A trapped particle with a non-parabolic dispersion

(a) A particle in four dimensions has the energy K + 4r², with ħ = 1 and K = 16p⁴ − 36p³, where p is the size of its momentum. Enclose its lowest level with angular momentum ℓ = 2, written 4E₀.
(b) As in (a), with K = 36p⁴ − 36p³.

Bounds are rounded outwards (lower ones down, upper ones up). Gaps and percentages come from the rounded numbers as printed.

(a) In momentum space the trap acts as the kinetic energy and K as the potential. Renaming p as r and dividing by 4 gives H = −∇² + V. Here V = 4r⁴ − 9r³. Writing ψ = r²Yf(r), with Y a spherical harmonic, makes f a radial function in 8 dimensions, with ∇²f = f″ + 7f′/r and weight r⁷.

For real W(r), integrating ‖f′ + Wf‖² by parts gives H = A†A + U, with A = d/dr + W and U = V + div W − W², where div W = W′ + 7W/r (it is enough to treat f that vanish near r = 0). As A†A ≥ 0, E₀ ≥ inf U, and a number lies under U if the difference can be written with no negative term.

With W = ar², U = (4 − a²)r⁴ − 9r³ + 9ar, and inf U is largest near a = 0.752. For W = 3r²/4,
  div W = 27r/4 and W² = 9r⁴/16
  U = 55r⁴/16 − 9r³ + 27r/4
  U + 13/3 = 55r⁴/16 − 9r³ + 27r/4 + 13/3 = r(r − 9/5)²(55r/16 + 27/8) + (81/80)(r − 31/15)² + 53/6000 ≥ 0
so E₀ ≥ −13/3 > −4.34.

Upper bound. The mean energy of any trial state is at least E₀. The state f = e^(−a²r²/2) has ⟨rⁿ⁺²⟩/⟨rⁿ⟩ = (n + 8)/(2a²) and ⟨r⟩ = 35√π/(32a), and kinetic energy 4a². So ⟨H⟩ = 4a² + 80/a⁴ − 2835√π/(64a³), which has a minimum near a = 1.24, and a = 5/4 gives E₀ ≤ 25/4 + 4096/125 − 567√π/25 < −1.18.

So −4.34 ≤ E₀ ≤ −1.18, a gap of 38% of the height above the bottom of the well (8.32). Numerically (uncertified) E₀ ≈ −2.488. On the same scale the lower bound misses it by 22%, and the upper by 16%.

(b) Here V = 9r⁴ − 9r³.

With W = ar, U = 9r⁴ − 9r³ − a²r² + 8a, and inf U is largest near a = 2.95. For W = 3r,
  div W = 24 and W² = 9r²
  U = 9r⁴ − 9r³ − 9r² + 24
  U − 113/8 = 9r⁴ − 9r³ − 9r² + 79/8 = 9(r² − r/2 − 4/5)² + (63/20)(r − 8/7)² + 1/1400 ≥ 0
so E₀ ≥ 113/8 > 14.12.

Upper bound. The state f = e^(−a²r²/2) has ⟨rⁿ⁺²⟩/⟨rⁿ⟩ = (n + 8)/(2a²) and ⟨r⟩ = 35√π/(32a), and kinetic energy 4a². So ⟨H⟩ = 4a² + 180/a⁴ − 2835√π/(64a³), which has a minimum near a = 1.82, and a = 7/4 gives E₀ ≤ 49/4 + 46080/2401 − 405√π/49 < 16.80.

So 14.12 ≤ E₀ ≤ 16.80, a gap of 16% of the height above the bottom of the well (17.2). Numerically (uncertified) E₀ ≈ 16.291. On the same scale the lower bound misses it by 13%, and the upper by 3.0%.